One biased qubit and one mode with anisotropic coupling

With Pauli matrices X, Y, Z and an untruncated oscillator a, in units of a's quantum,
H = 0.25X + 0.5Z + a†a + [(0.6X + 0.3iY)a† + h.c.].
Bound the ground energy E from below, by sums of squares and by constraints on the ground state's moments.

Bounds are rounded outwards (lower ones down, upper ones up). Gaps and percentages come from the printed numbers, unless stated otherwise.

H is real. A Ritz state with up to 8 quanta gives E ≤ −0.92256991, which is S ≈ 0.364 below the uncoupled level at −0.559. Dropping the square A†A with A = 0.6X + 0.3iY + a leaves −0.45 + 0.25X + 0.86Z, so E ≥ −1.3457, a gap of 1.2 S.

Any other squares A†A may be dropped too, if what remains acts on the qubit alone. Letting A combine a, a† and qubit operators of the same symmetry gives −0.9764, closing 87% of that gap. Further terms in A, the best pair first, with the runners-up in brackets:
Za and Za†: −0.9273, 99% closed (in their place, the pair with Xa would reach about −0.9753 and that with iYa −0.9764).
Xa and Xa†: −0.92355, 99.8% closed (in their place, the pair with iYa would reach about −0.92355).

Pruned and rounded, such a certificate is H = R + Σ Qᵢⱼvᵢ†vⱼ, with Q positive semidefinite and given by its lower triangle:
v = (1, X, iY, a, a†, Za, Za†),
Q = [0.065; 0.125, 0.437; −0.099, −0.291, 0.349; −0.039, 0.19, 0.012, 0.443; 0.039, 0.109, −0.092, 0.012, 0.032; 0.055, 0.057, 0.183, 0.041, 0, 0.47; −0.055, −0.139, 0.118, 0, −0.041, −0.012, 0.055].
Expanding reproduces H's terms with oscillators, here up to adjoints:
Xa: 0.19 + 0.109 + 0.183 + 0.118 = 0.6
iYa: −0.057 − 0.139 − 0.012 − 0.092 = −0.3
a†a: 0.443 + 0.032 + 0.47 + 0.055 = 1
a: −0.039 + 0.039 = 0
Za: 0.055 − 0.055 = 0
a²: 0.012 − 0.012 = 0
Za†a: 2·0.041 − 2·0.041 = 0
What remains is R = −0.938, so E ≥ −0.938. This short version closes 96% of the first gap.

Allowing every A that is linear in the oscillator is the same as minimizing ⟨H⟩ over moments of degree 2 with all ⟨A†A⟩ ≥ 0, and gives −0.92355. An eigenstate also has ⟨[H, O]⟩ = 0, which that optimum violates. For example, with shares from unrounded bounds:
[H, Xa] = −0.6 + 0.3Z − Xa + iYa − 0.6(Za² − Za†a) has the mean 0.014. Imposed alone, it closes 9.1% of what is left.
[H, iYa] = 0.3 − 0.6Z + Xa − iYa − 0.5Za − 1.2(Za² + Za†a) has the mean 0.016. Imposed alone, it closes 4.2% of what is left.
[H, Za] = −0.3X − 0.6iY − 0.5iYa − Za + 0.6(Xa² − Xa†a) − 1.2i(Ya² + Ya†a) has the mean 0.0071. Imposed alone, it closes 1.6% of what is left.
A ground state has ⟨O†[H, O]⟩ ≥ 0 as well, since O cannot lower its energy. One case limits the fourth moment:
O = a²: ⟨1.2Xa†²a + 0.6iYa†²a + 2a†²a²⟩ ≤ 0.

In the table O runs over the products whose commutator fits the degree, and ⟨Oᵢ†[H, Oⱼ]⟩ is a positive matrix.
constraints | moments | lower bound | gap/S | time
degree 2: squares | 13 | −0.92355 | 0.0027 | 10 ms
and [H, O] | 13 | −0.92317 | 0.0016 | 10 ms
and O†[H, O] | 13 | −0.92317 | 0.0016 | 20 ms
degree 4: squares alone | 32 | −0.92355 | 0.0027 | 30 ms
and O†[H, O] for O = a² | 32 | −0.922582 | 3.3e-5 | 20 ms
and [H, O] | 32 | −0.9225779 | 2.2e-5 | 20 ms
and O†[H, O] | 32 | −0.92256993* | 5.5e-8 | 30 ms
*Proved, but the solver was too inaccurate to tell whether these constraints give more.
Squares of degree 4 alone gain nothing, as their quartic terms cannot cancel. The solver's residuals are bounded with the ground state's ‖aᵏψ‖ ≤ 0.9ᵏ, which follows from taking those powers for O. Maximizing ⟨H⟩ under the last row's constraints gives E ≤ −0.9225699 with no trial state.

With ⟨H⟩ held below the Ritz bound, the sixth row encloses these moments of the equal mixture of ground states:
moment | first row's optimum (uncertified) | proved
⟨X⟩ | −0.474 | [−0.4773, −0.4772]
⟨Z⟩ | −0.649 | [−0.6497, −0.6496]
⟨Xa⟩ | −0.433 | [−0.4284, −0.4282]
⟨iYa⟩ | 0.261 | [0.2626, 0.2627]
⟨a²⟩ | 0.182 | [0.1781, 0.1782]
⟨a†a⟩ | 0.196 | [0.1931, 0.1932]